Is Seidl's plan optimal for four electrons with a softened Coulomb repulsion?

On a continuous line, the unit cells from x = 0 to 8 have constant densities ρ = A 0.2, B 0.3, C 0.4, D 0.8, E 0.9, F 0.7, G 0.4, H 0.3. Pairs at distance d repel with w = 1/√(d² + 4). V is the least mean repulsion of any plan, a joint distribution of the 4 positions with density ρ.

Bounds on V are rounded outwards (lower ones down, upper ones up), and percentages come from the printed numbers. Numbers after “at least” are rounded down, and those after “within” up, as is the constant κ.

With ∫xρ = 17.1 and ∫x²ρ ≈ 86.53, the mean d² of a pair is at most (2/3)(86.53 − 292.41/4) ≈ 8.95, which would need a fixed centre of mass. As w is falling and convex in d², V ≥ 1.667.

The running totals of ρ are 0.2, 0.5, 0.9, 1.7, 2.6, 3.3, 3.7, 4. Seidl's plan puts particles where they reach t, t + 1, t + 2 and t + 3, for t uniform in (0, 1), moving linearly through
t | positions | repulsion, at the unrounded positions
0 | 0, 3.13, 4.33, 5.57 | 1.818
0.2 | 1, 3.38, 4.56, 5.86 | 1.921
0.3 | 1.33, 3.5, 4.67, 6 | 1.954
0.5 | 2, 3.75, 4.89, 6.5 | 1.982
0.6 | 2.25, 3.88, 5, 6.75 | 1.983
0.7 | 2.5, 4, 5.14, 7 | 1.983
0.9 | 3, 4.22, 5.43, 7.67 | 1.954
1 | 3.13, 4.33, 5.57, 8 | 1.917
Integrating over t gives V ≤ 1.943970. The plan would be optimal if w were convex in d, but w is concave below d ≈ 1.41. The tangent at d = 2.55 stays under w down to 0, and using it on that stretch makes w convex and gives V ≥ 1.906080. The two differ because neighbours come within 1.13.

A plan on cell centres becomes a continuous one, with the same distances, when all particles slide together across their cells. This one gives V ≤ 1.964:
probability | cells | d | repulsion, rounded
0.2 | ADEG | 3, 4, 6, 1, 3, 2 | 0.2774 + 0.2236 + 0.1581 + 0.4472 + 0.2774 + 0.3536 = 1.7373
0.1 | BDEG | 2, 3, 5, 1, 3, 2 | 0.3536 + 0.2774 + 0.1857 + 0.4472 + 0.2774 + 0.3536 = 1.8949
0.2 | BDFF | 2, 4, 4, 2, 2, 0 | 0.3536 + 0.2236 + 0.2236 + 0.3536 + 0.3536 + 0.5000 = 2.0080
0.1 | CDFF | 1, 3, 3, 2, 2, 0 | 0.4472 + 0.2774 + 0.2774 + 0.3536 + 0.3536 + 0.5000 = 2.2092
0.1 | CEEG | 2, 2, 4, 0, 2, 2 | 0.3536 + 0.3536 + 0.2236 + 0.5000 + 0.3536 + 0.3536 = 2.1380
0.2 | CEEH | 2, 2, 5, 0, 3, 3 | 0.3536 + 0.3536 + 0.1857 + 0.5000 + 0.2774 + 0.2774 = 1.9477
0.1 | DDFH | 0, 2, 4, 2, 4, 2 | 0.5000 + 0.3536 + 0.2236 + 0.3536 + 0.2236 + 0.3536 = 2.0080

For a lower bound, take any plan and round each coordinate up or down at random, independently and without bias, to a mesh of spacing h. That adds a variance of h²/6 on average, so if w″ ≤ κ the repulsion rises by at most κh²/6 for each pair, or κh² in all. Here w″ peaks at d² = 6, and κ = 0.0253 suffices. Whatever the plan, each cell's weight goes equally to its ends, giving node occupations m. So for any potential u on the nodes, the rounded plan costs at least the mesh bound, Σmu + min(repulsion − Σu), minimized over all their configurations. For h = 1, with an optimal u rounded:
x = 0, 1, 2, 3, 4, 5, 6, 7, 8: m = 0.1, 0.25, 0.35, 0.6, 0.85, 0.8, 0.55, 0.35, 0.15; u = 0, 0.142, 0.303, 0.51, 0.603, 0.591, 0.491, 0.29, 0.123
Rounded down, Σmu is 1.8229 and the minimum is 0.1068, with particles at 3, 3, 5 and 7.

Finer meshes, with upper bounds from sliding plans across cells of side h (the best of which stands for V in gap/V), give
h | nodes | mesh bound | κh², rounded up | V ≥ | V ≤ | gap/V | time
1 | 9 | 1.929 | 0.026 | 1.903 | 1.964 | 3.1% | 0.01 s
1/2 | 17 | 1.9391 | 0.0064 | 1.9327 | 1.9479 | 0.78% | 0.01 s
1/4 | 33 | 1.9416 | 0.0016 | 1.9400 | 1.9438 | 0.20% | 0.08 s
1/8 | 65 | 1.94209 | 0.00040 | 1.94169 | 1.94279 | 0.057% | 0.6 s
1/16 | 129 | 1.942302 | 0.000099 | 1.942203 | 1.942452 | 0.013% | 7 s

In the finest mesh plan, particles can coincide, and the centre of mass has variance 0.25, against 0.33 in Seidl's. A particle's mean distance to its nearest neighbour, by its cell, is (uncertified)
cell | A | B | C | D | E | F | G | H
Seidl's plan | 2.75 | 2.06 | 1.49 | 1.17 | 1.17 | 1.22 | 1.61 | 2.14
mesh plan | 2.82 | 2.23 | 1.54 | 1.01 | 0.92 | 0.98 | 1.76 | 2.26

The best of these bounds are 1.942203 ≤ V ≤ 1.942452, so Seidl's plan is too high by at least 0.078%. Changing the range in w = 1/√(d² + s), and taking the better of the mesh h = 1/8 and the bounds from Seidl's plan:
s | V ≥ | V ≤ | Seidl's plan | which is
0.25 | 2.8207 | 2.8208 | 2.8208 | optimal, as the tangent at d = 0.64 leaves w unchanged at all its distances
1 | 2.5204 | 2.5218 | 2.5218 | within 0.056%, but not proved optimal
9 | 1.5310 | 1.5315 | 1.5388 | too high by at least 0.47%
36 | 0.90743 | 0.90753 | 0.91227 | too high by at least 0.52%